A lower bound from overlapping impurity models for a 16-site piece of the square lattice in the Hubbard model

The sites, with one orbital each, lie on a square grid:

 1   2   3   4
 5   6   7   8   9  10
    11          12  13  14
                    15  16

The 20 nearest-neighbour bonds are 1–2–3–4, 5–6–7–8–9–10, 12–13–14, 15–16, 1–5, 2–6, 3–7, 4–8, 6–11, 9–12, 10–13, 13–15 and 14–16. The Hamiltonian is H = −t Σ hᵢⱼ + U Σ nᵢ↑nᵢ↓, where hᵢⱼ = Σσ (c†ᵢσ cⱼσ + h.c.) hops along a bond. Here t = 1 and U = 6, so energies are in units of t.

We bound E₀, the lowest energy of this finite lattice model with 16 electrons, by writing H as small impurity models plus free electrons.

Bounds are rounded outwards (lower ones down, upper ones up). Gaps and their percentages come from the printed numbers.

The one-electron levels are ±2.747, ±2.472, ±1.841, ±1.371, ±0.881, ±0.546 and 0 (four times), so 16 free electrons leave an open shell, with four in the four orbitals at 0. The best determinant found, which breaks spin symmetry with |n↑ − n↓| up to 0.95, gives −6.200 and a matrix-product state of bond dimension 320 gives E₀ ≤ −7.386. The difference, 1.186, serves as the correlation energy.

Let P be the spin-summed density matrix of free electrons at a temperature τ. For τ = 2, the best of seven tried for single sites, the chemical potential is 0.00 and the occupations, each rounded from its full value, are 1.60, 1.55, 1.43, 1.33, 1.22, 1.14, 1.00 (×4), 0.86, 0.78, 0.67, 0.57, 0.45 and 0.40. In P, site i is tied to just one other orbital, its bath fᵢ ∝ Σ Pᵢⱼcⱼ over j ≠ i. Since 6n↑n↓ = 3(n − 1)² + 3(n − 1), we take from H, for each site, the two-orbital piece 3(nᵢ − 1)² − vΣσ(c†ᵢσfᵢσ + h.c.), with fᵢ normalized. What remains has no interaction, and the lowest energies of all the parts add up to a lower bound, although the fᵢ overlap. A piece's lowest energy is 1.5 − √(2.25 + 4v²). Below, fᵢ is row i of 100P, rounded and without its smallest entries, for the first of the equivalent sites; v is tuned; and the slack is the piece's mean in the symmetry-averaged trial state less its bound.

sites | fᵢ ∝ | v | energy ≥ | slack
1 | 23c₂ + 23c₅ | 0.68 | −0.5248 | 0.145
2 | 23c₁ + 22c₃ + 21c₆ | 0.86 | −0.7822 | 0.262
3 | 23c₄ + 22c₂ + 22c₇ | 0.85 | −0.7672 | 0.236
4 | 23c₃ + 23c₈ | 0.66 | −0.4981 | 0.170
5 | 23c₁ + 22c₆ | 0.72 | −0.5794 | 0.183
6 | 23c₁₁ + 22c₅ + 22c₇ + 21c₂ | 1.01 | −1.0161 | 0.272
7 | 22c₃ + 22c₆ + 22c₈ | 0.82 | −0.7226 | 0.261
8 | 23c₄ + 23c₉ + 22c₇ | 0.84 | −0.7522 | 0.223
9 | 23c₈ + 23c₁₀ + 23c₁₂ | 0.88 | −0.8125 | 0.228
10, 12 | 23c₉ + 22c₁₃ | 0.68 | −0.5248 | 0.193
11 | 23c₆ | 0.46 | −0.2597 | 0.082
13 | 22c₁₀ + 22c₁₂ + 22c₁₄ + 22c₁₅ | 1.06 | −1.0970 | 0.314
14, 15 | 23c₁₆ + 22c₁₃ | 0.68 | −0.5248 | 0.177
16 | 23c₁₄ + 23c₁₅ | 0.72 | −0.5794 | 0.151

The 16 pieces add up to at least −10.4904. H's one-body matrix less theirs has eigenvalues e = ±0.0918, ±0.0458, ±0.0048, ±0.0011, ±0.0008, ±0.0007 and 0 (four times), and the remainder is Σ e(n − 1) over those orbitals. With 16 electrons Σ e(n − 1) is at least −0.290, so E₀ ≥ −0.29 − 10.4904 = −10.7804. The 16 pieces' slacks add up to 3.267, which is 96% of the 3.3944 between this and the upper bound.

With P unrounded, τ sets how far the baths reach. A piece can also be a bond with its baths (orthogonalized to it and each other), any one-body terms and tuned shares of U. Each bound is found and verified in about 0.2 s for sites and 1.5 s for bonds, and gaps are shares of the correlation energy.

τ | neighbours' share of Σ Pᵢⱼ², i ≠ j | E₀ ≥ from 16 sites | gap | E₀ ≥ from 20 bonds | gap
0.1 | 86% | −12.945 | 469% | −11.043 | 308%
0.2 | 87% | −12.673 | 446% | −10.853 | 292%
0.3 | 90% | −12.240 | 409% | −10.498 | 262%
0.5 | 94% | −11.489 | 346% | −9.746 | 199%
0.7 | 97% | −11.041 | 308% | −9.191 | 152%
1 | 99% | −10.746 | 283% | −8.711 | 112%
2 | 99.9% | −10.653 | 275% | −8.547 | 98%

Without baths, the bounds and gaps are −19.717 (1040%) for sites, −16.128 (737%) for bonds, −12.466 (428%) for triples and −9.468 (176%) for connected sets of four. At best, −8.547 ≤ E₀ ≤ −7.386. At other U, the best of those temperatures give:

U | best determinant | E₀ ≤ | τ | E₀ ≥ from sites | gap | τ | E₀ ≥ from bonds | gap
0.5 | −17.928 | −17.983 | 0.1 | −18.594 | 1111% | 0.2 | −18.323 | 618%
1 | −16.182 | −16.398 | 0.2 | −17.565 | 540% | 0.3 | −17.027 | 291%
2 | −12.973 | −13.661 | 0.5 | −15.814 | 313% | 0.7 | −14.651 | 144%
4 | −8.592 | −9.763 | 0.7 | −12.964 | 273% | 1 | −10.956 | 102%
8 | −4.795 | −5.875 | 2 | −8.817 | 272% | 2 | −6.805 | 86%